Effective mass along ∇y from the ground state's density, in a rectangular lattice with plane group pg

In the infinite continuum, H = −∇² + (∇²√ρ)/√ρ has ground state √ρ, where

ρ = 1 − 0.3 C₁ − 0.35 C₂ + 0.6 C₃
C₁ = sin x sin y
C₂ = sin x cos y
C₃ = sin 2x cos y

The coordinates are the phases of the reciprocal basis vectors, in which ∇² = ∂x² + 2∂y². For small k along ∇y the lowest band is φ|k|². Bound φ = m/m*, which is also a mean-field condensate's superfluid fraction at this density.

Bounds are rounded outwards (lower ones down, upper ones up). Percentages come from the printed numbers.

For periodic u, the state √ρ exp(iκ(y + u)) has energy κ²J, where J = ⟨ρ|∇(y + u)|²⟩ is a mean over the cell. The best u is exact to order κ², so φ = min J/2. Subdividing the cell proves 0.1 ≤ ρ ≤ 1.9, so φ ≥ 0.1. By Cauchy–Schwarz, any conserved current also gives a lower bound. A uniform one gives φ ≥ 1/⟨1/ρ⟩ ≥ 0.77, and straight streamlines (Leggett) the mean of each line's harmonic mean, φ ≥ 0.82. At fixed y, ρ averages to 1, so no u(y) improves on φ ≤ 1.

Any u has a residual r = ∇·ρ∇(y + u), and correcting it would lower J by exactly ⟨r (−∇·ρ∇)⁻¹ r⟩. Replacing ρ there by its extremes puts the minimum between J − R/0.1 and J − R/1.9, where R = ⟨r (−∇²)⁻¹ r⟩. These 15 waves are needed, with −∇²f = tf:

wave | t | mean square
f₁ = sin x sin y | 3 | 1/4
f₂ = sin x cos y | 3 | 1/4
f₃ = sin 2x sin y | 6 | 1/4
f₄ = cos x | 1 | 1/2
f₅ = cos 2x | 4 | 1/2
f₆ = cos 2y | 8 | 1/2
f₇ = sin 2y | 8 | 1/2
f₈ = cos 3x | 9 | 1/2
f₉ = cos x cos 2y | 9 | 1/4
f₁₀ = cos x sin 2y | 9 | 1/4
f₁₁ = cos 2x cos 2y | 12 | 1/4
f₁₂ = cos 2x sin 2y | 12 | 1/4
f₁₃ = cos 3x cos 2y | 17 | 1/4
f₁₄ = cos 3x sin 2y | 17 | 1/4
f₁₅ = cos 4x sin 2y | 24 | 1/4

∇y·∇C₁ = 2 f₂, ∇y·∇C₂ = −2 f₁ and ∇y·∇C₃ = −2 f₃. So u = 0 has r = 0.7 f₁ − 0.6 f₂ − 1.2 f₃ and R = 0.7²×(1/4)/3 + 0.6²×(1/4)/3 + 1.2²×(1/4)/6 ≈ 0.13083, giving 0.345 ≤ φ ≤ 0.966, which gains nothing from below. Next vary u in f₁, f₂ and f₃.

−∇·(C₁∇f₁) = −(1/2) f₅ − f₆ + (3/2) f₁₁
−∇·(C₂∇f₁) = f₇ − (3/2) f₁₂
−∇·(C₃∇f₁) = (3/4) f₁₀ − (7/4) f₁₄
−∇·(C₁∇f₂) = f₇ − (3/2) f₁₂
−∇·(C₂∇f₂) = −(1/2) f₅ + f₆ − (3/2) f₁₁
−∇·(C₃∇f₂) = −(1/4) f₄ − (3/4) f₈ + (3/4) f₉ − (7/4) f₁₃
−∇·(C₁∇f₃) = (1/2) f₄ − (3/2) f₈ − (3/2) f₉ + (5/2) f₁₃
−∇·(C₂∇f₃) = (3/2) f₁₀ − (5/2) f₁₄
−∇·(C₃∇f₃) = f₇ − 3 f₁₅

With coefficients c₁, c₂ and c₃, J = 2 − 0.35 c₁ + 0.3 c₂ + 0.6 c₃ + 0.75 c₁² + 0.75 c₂² + 1.5 c₃². Near its minimum, u = 0.23 f₁ − 0.2 f₂ − 0.2 f₃ has J ≈ 1.8692 and
r = 0.01 f₁ − 0.06 f₄ + 0.0005 f₅ − 0.139 f₆ + 0.1405 f₇ + 0.18 f₉ − 0.2085 f₁₀ + 0.2085 f₁₁ − 0.03075 f₁₂ − 0.36 f₁₃ + 0.4165 f₁₄ − 0.36 f₁₅.
Then R ≈ 0.0131 (its largest parts being 19% from f₁₄, 15% from f₁₃ and 14% from f₄), so 0.869 ≤ φ ≤ 0.932. The best u has the symmetry of ∇y·∇ρ, and all such waves up to a cutoff give:

symmetrized waves in u | J/2 ≤ | φ ≥ | φ ≤ | width/(1 − φ) | time
6 with t ≤ 6 | 0.934 | 0.875 | 0.931 | 75% | 0.7 ms
15 with t ≤ 12 | 0.931 | 0.894 | 0.929 | 47% | 0.4 ms
37 with t ≤ 33 | 0.9262 | 0.9219 | 0.9259 | 5.4% | 0.7 ms
84 with t ≤ 75 | 0.92542 | 0.92499 | 0.92540 | 0.55% | 1 ms
191 with t ≤ 171 | 0.925336 | 0.925315 | 0.925335 | 0.027% | 2 ms
421 with t ≤ 384 | 0.92533132 | 0.92533098 | 0.92533130 | 0.00043% | 7 ms

So 1.08069401 ≤ m*/m ≤ 1.08069440. Second order in ρ − 1 gives 1 − 0.13083/2, which is provably too high, by about 12% of 1 − φ. Along ∇x, φ lies in [0.9093, 0.9094], so that direction is heavier.

Changing the modulation gives:

ρ | second order | certified φ
1 − 0.15 C₁ − 0.175 C₂ + 0.3 C₃ | 0.9836 | [0.9832, 0.9833]
1 − 0.35 C₂ + 0.6 C₃ | 0.9496 | [0.9440, 0.9441]
1 − 0.3 C₁ + 0.6 C₃ | 0.9550 | [0.9512, 0.9513]
1 − 0.3 C₁ − 0.35 C₂ | 0.9646 | [0.9633, 0.9634]